A wire network of seven cells at flux 1/8 per square

· 1 · 2 ·
3 4 5 6 7

Equal digits mark the unit squares of one cell, and thin wires follow the cells' outlines. With f = 1/8 flux quanta per square, bound the lowest eigenvalue λ of (−i d/ds − a)², where a is the vector potential along a wire and junctions are Kirchhoff. In a superconductor, λ sets the Little–Parks shift of Tc.

Bounds are rounded outwards (lower ones down, upper ones up). Percentages come from the printed bounds.

From the picture's lower left corner, the junctions are at A(1, 1), B(2, 1), C(3, 1), D(4, 1), E(1, 0), F(2, 0), G(3, 0), H(4, 0). A ring of length P whose flux is δ from an integer costs at least (2πδ/P)². Share out each wire's kinetic energy among rings:

cells enclosed | wires | P | flux | level | share | share×level ≥
1 | AB AB′ | 4 | 1/8 | π²/256 | 1/2 | 0.0192
2 | CD CD′ | 4 | 1/8 | π²/256 | 1/2 | 0.0192
3 | AE AE′ | 4 | 1/8 | π²/256 | 1/2 | 0.0192
5 | BC BF CG FG | 4 | 1/8 | π²/256 | 1/2 | 0.0192
7 | DH DH′ | 4 | 1/8 | π²/256 | 1/2 | 0.0192
1, 3, 4 | AB′ AE′ BF EF | 8 | 3/8 | 9π²/1024 | 1/2 | 0.0433
2, 6, 7 | CD′ CG DH′ GH | 8 | 3/8 | 9π²/1024 | 1/2 | 0.0433
4, 5, 6 | AB AE BC CD DH EF FG GH | 8 | 3/8 | 9π²/1024 | 1/2 | 0.0433

No wire's shares may exceed 1 in all, and each wire collects share×level from every ring through it. The phase θ is for later.

wire | cells beside it | ℓ | θ = 2πf∫x dy | share used | cost per probability
AB | 1, 4 | 1 | 0 | 1 | 0.0192 + 0.0433 = 0.0625
AB′ | 1 | 3 | −π/4 | 1 | 0.0192 + 0.0433 = 0.0625
AE | 3, 4 | 1 | −π/4 | 1 | 0.0192 + 0.0433 = 0.0625
AE′ | 3 | 3 | 0 | 1 | 0.0192 + 0.0433 = 0.0625
BC | 5 | 1 | 0 | 1 | 0.0192 + 0.0433 = 0.0625
BF | 4, 5 | 1 | −π/2 | 1 | 0.0192 + 0.0433 = 0.0625
CD | 2, 6 | 1 | 0 | 1 | 0.0192 + 0.0433 = 0.0625
CD′ | 2 | 3 | −π/4 | 1 | 0.0192 + 0.0433 = 0.0625
CG | 5, 6 | 1 | −3π/4 | 1 | 0.0192 + 0.0433 = 0.0625
DH | 6, 7 | 1 | −π | 1 | 0.0192 + 0.0433 = 0.0625
DH′ | 7 | 3 | −5π/4 | 1 | 0.0192 + 0.0433 = 0.0625
EF | 4 | 1 | 0 | 1 | 0.0433 + 0.0433 = 0.0866
FG | 5 | 1 | 0 | 1 | 0.0192 + 0.0433 = 0.0625
GH | 6 | 1 | 0 | 1 | 0.0433 + 0.0433 = 0.0866

The cheapest wire bounds the whole, so λ ≥ 0.0625, set by AB, AB′, AE, AE′, BC, BF, CD, CD′, CG, DH, DH′ and FG. From above, London's trial state has constant modulus. If its phase winds (0, 0, 0, 0, 0, 0, 0) times around the cells, its loop currents 2πj obey Kirchhoff's equations, with lengths as resistances and winding − flux as the source:

4j₁ − j₄ = −1/8
4j₂ − j₆ = −1/8
4j₃ − j₄ = −1/8
−j₁ − j₃ + 4j₄ − j₅ = −1/8
−j₄ + 4j₅ − j₆ = −1/8
−j₂ − j₅ + 4j₆ − j₇ = −1/8
−j₆ + 4j₇ = −1/8

Thus j = (−19, −19, −19, −28, −26, −28, −19)/384, and Σj×(right side) = 79/1536. Times 4π², over the total length 22, this gives λ ≤ 0.09230. The windings (0, 0, 0, 0, 1, 0, 0) give the next-lowest value, 0.3727.

Solving on each wire gives an exact count. The levels below k² number Σ⌊kℓ/π⌋ plus the negative pivots of the Hermitian matrix with diagonal Σ cot kℓ and off-diagonals −Σexp(iθ)/sin kℓ.

Here every kℓ is below π, so only the pivots count.

k | pivots, A to H | count
0.3024 | 7.97, 8.03, 8.99, 5.87, 3.97, 3.98, 3.97, 0.0029 | 0
0.3025 | 7.97, 8.02, 8.99, 5.87, 3.97, 3.97, 3.97, −0.0017 | 1

The count gives 0.091445 ≤ λ ≤ 0.091507. The rings reach 68% of that upper bound, and London's exceeds it by 0.87%.

The three methods at this and other fields:

flux f | rings' bound, best shares | λ | London's bound | windings
1/12 | 0.0278 | 0.0408 to 0.0409 | 0.0411 | (0, 0, 0, 0, 0, 0, 0)
1/8 | 0.0626 | 0.091445 to 0.091507 | 0.0923 | (0, 0, 0, 0, 0, 0, 0)
1/6 | 0.111 | 0.160 to 0.161 | 0.165 | (0, 0, 0, 0, 0, 0, 0)
1/4 | 0.158 | 0.292 to 0.293 | 0.370 | (0, 0, 0, 0, 0, 0, 0)
1/3 | 0.145 | 0.377 to 0.378 | 0.457 | (0, 0, 0, 1, 0, 1, 0)
5/12 | 0.215 | 0.429 to 0.430 | 0.478 | (0, 0, 0, 1, 0, 1, 0)
1/2 | 0.327 | 0.503 to 0.504 | 0.580 | (0, 0, 0, 1, 0, 1, 0)